Young-diagram inequalities for the SU(3) chain of edge-sharing pentagons

For each n ∈ ℤ, the sites aₙ, bₙ and cₙ have three states (colours), P swaps two sites, and

H = Σₙ [2 P(aₙ, bₙ₊₁) + P(bₙ, cₙ) + P(cₙ, aₙ₊₁) + 4 P(aₙ, bₙ)].

Bound the ground-state energy per cell, e, in exact rationals.

Bounds and percentage ranges are rounded outwards (lower ends down, upper ends up), but values after ≈ are rounded to the nearest. The gap and percentages come from the printed bounds.

Averaged over n, let x = ⟨P(aₙ, bₙ₊₁)⟩, y = ⟨P(bₙ, cₙ) + P(cₙ, aₙ₊₁)⟩/2 and z = ⟨P(aₙ, bₙ)⟩, so that e = 2x + 2y + 4z. A block here is two groups of sites, with one coupling inside each and one between them. The sum P(A) of all swaps in a group equals Σ(column − row) over the boxes of its Young diagram, which has at most three rows and is written by row lengths. The swaps across are P(A; B) = P(A ∪ B) − P(A) − P(B), and α⊗β → γ gives the diagrams of A, B and A ∪ B. A block's lowest level, averaged over its images under the lattice's symmetries, is a linear inequality on the means, and a linear program combines these.

Single bonds give x ≥ −1, y ≥ −1 and z ≥ −1, so e ≥ −2 − 2 − 4 = −8. Such blocks of three gain nothing in x, y and z alone.

Blocks of four sites:
- P(a₁, a₂, c₂; b₂) is least for [21]⊗[1] → [211], at −2 − 0 = −2, so x + y + z ≥ −2 (the last optimum had −3).
Then e = 2(x + y + z) + 2z ≥ −4 − 2 = −6. An optimal point is x = −1, y = 0, z = −1. Such blocks of five or six gain nothing in x, y and z alone.

Bring in the uncoupled p = ⟨P(aₙ, cₙ) + P(cₙ, bₙ₊₁)⟩/2 and q = ⟨P(aₙ, aₙ₊₁) + P(bₙ, bₙ₊₁)⟩/2, which must cancel in the end:
- 3P(a₁, c₁, b₂; b₁, a₂) + 5P(a₁, c₁, b₂) is least for [111]⊗[11] → [221], at 3(−2 + 3 + 1) + 5×(−3) = −9, tied with [111]⊗[2] → [311] and [21]⊗[2] → [221], so 5x + 6y + 6z + 10p + 6q ≥ −9.
- 2P(b₁, b₂; a₁) − P(b₁, b₂) is least for [11]⊗[1] → [111], at 2(−3 + 1) − (−1) = −3, tied with [2]⊗[1] → [21], so 2x + 2z − q ≥ −3.
- 2P(a₁, c₁; b₁) − P(a₁, c₁) is least for [11]⊗[1] → [111], at 2(−3 + 1) − (−1) = −3, tied with [2]⊗[1] → [21], so 2y + 2z − p ≥ −3.
- P(a₁, b₂; b₁, a₂) is least for [11]⊗[2] → [211], at −2 + 1 − 1 = −2, tied with [2]⊗[11] → [211] and [2]⊗[2] → [22], so z + q ≥ −1.
Then e = (1/13)(5x + 6y + 6z + 10p + 6q) + (21/26)(2x + 2z − q) + (10/13)(2y + 2z − p) + (1/26)z + (9/26)(z + q) ≥ −9/13 − 63/26 − 30/13 − 1/26 − 9/26 = −151/26 ≈ −5.8077. An optimal point is x = −1/2, y = −21/52, z = −1, p = 5/26, q = 0.

Bring in the uncoupled r = ⟨P(bₙ, aₙ₊₁)⟩ and t = ⟨P(aₙ, cₙ₊₁) + P(cₙ, bₙ₊₂)⟩/2, which must cancel in the end:
- P(a₁, a₂, b₂; b₁, c₁, c₂) + 2P(a₁, a₂, b₂) is least for [111]⊗[111] → [222], at (−3 + 3 + 3) + 2×(−3) = −3, tied with four others, so 2x + 2y + 3z + 3p + 3q + r + t ≥ −3.
- 3P(a₁, a₂, c₂; b₂) − P(a₁, a₂, c₂) is least for [21]⊗[1] → [211], at 3(−2 − 0) − 0 = −6, tied with [3]⊗[1] → [31], so 3x + 3y + 3z − p − q − t ≥ −6.
- P(c₁, b₂, a₃, c₃; a₂, b₃) + P(a₂, b₃) is least for [22]⊗[2] → [222], at (−3 − 0 − 1) + 1 = −3, tied with [4]⊗[11] → [411], so x + 2y + 2z + 2q + 2t ≥ −3.
- −2P(a₁, b₁; a₂) + P(a₁, b₁) is least for [11]⊗[1] → [21], at −2(0 + 1) + (−1) = −3, tied with [2]⊗[1] → [3], so z − 2q − 2r ≥ −3.
Then e = (6/35)(2x + 2y + 3z + 3p + 3q + r + t) + (2/5)(3x + 3y + 3z − p − q − t) + (4/35)(x + 2y + 2z + 2q + 2t) + (6/35)(2x + 2z − q) + (4/35)(2y + 2z − p) + (7/5)z + (3/35)(z − 2q − 2r) ≥ −18/35 − 12/5 − 12/35 − 18/35 − 12/35 − 7/5 − 9/35 = −202/35 ≈ −5.7714. An optimal point is x = −17/35, y = −2/5, z = −1, p = 1/5, q = 1/35, r = 34/35, t = 4/35.

All two-group blocks of up to six among nine consecutive sites (ordered a₁, b₁, c₁, a₂, …), with 16 unknowns, give e ≥ −838/147 ≈ −5.7007 from 10 inequalities, a separate certificate that is not printed. The uncoupled p, q, r and t were picked with hindsight, by trying subsets of the means in this program's certificate.

From above, take products of antisymmetrized blocks. A swap is −1 inside one, and between blocks its mean is the chance of equal colours. Periods of 1, 2, 3 and 4 cells were searched.
- Single sites, repeated every cell: give colour 1 to a₁, colour 2 to b₁ and colour 3 to c₁. Then x = 0, y = 0 and z = 0, so e ≤ 0.
- Pairs, repeated every cell: antisymmetrize a₁b₁ in colours {1, 2}; give colour 3 to c₁. Then x = 1/2, y = 0 and z = −1, so e ≤ −3.
- Up to three sites, repeated every cell: antisymmetrize a₁b₁c₁ in a singlet. Then x = 1/3, y = (−1 + 1/3)/2 = −1/3 and z = −1, so e ≤ −4.

Numerically, weighted clusters of 9 sites certify e ≥ −4.856 (1 s for the best cluster tried), and a matrix-product state of bond dimension 32 certifies e ≤ −4.543 (4 s). The gap between the rational bounds −838/147 (from all two-group blocks) and −4 is 1.70, about 24% of the best upper bound's depth below the infinite-temperature energy of 8/3. By the numerical bounds, the rational lower bound's own error is 49 to 69% of that gap.

The matrix-product state has x = −0.1279, y = −0.4062, z = −0.8689, p = −0.0738, q = 0.3398, r = 0.3906 and t = 0.3994 (uncertified). Its excess over −202/35, which includes its own error, is the sum of each inequality's slack times its multiplier:

inequality | slack | multiplier | product
2x + 2y + 3z + 3p + 3q + r + t ≥ −3 | 0.9131 | 6/35 | 0.1565
3x + 3y + 3z − p − q − t ≥ −6 | 1.1256 | 2/5 | 0.4502
x + 2y + 2z + 2q + 2t ≥ −3 | 1.8003 | 4/35 | 0.2057
2x + 2z − q ≥ −3 | 0.6666 | 6/35 | 0.1143
2y + 2z − p ≥ −3 | 0.5236 | 4/35 | 0.0598
z ≥ −1 | 0.1311 | 7/5 | 0.1835
z − 2q − 2r ≥ −3 | 0.6703 | 3/35 | 0.0575

These products, from the rounded means, add up to 1.2275.

With coupling J on the z bonds, e = 2x + 2y + Jz. Leaving out the uncoupled pairs, the inequalities above give:

J | optimal x, y, z | e ≥
0 to 2 | −1, −1, 0 | −4
2 to 8 | −1, 0, −1 | −2 − J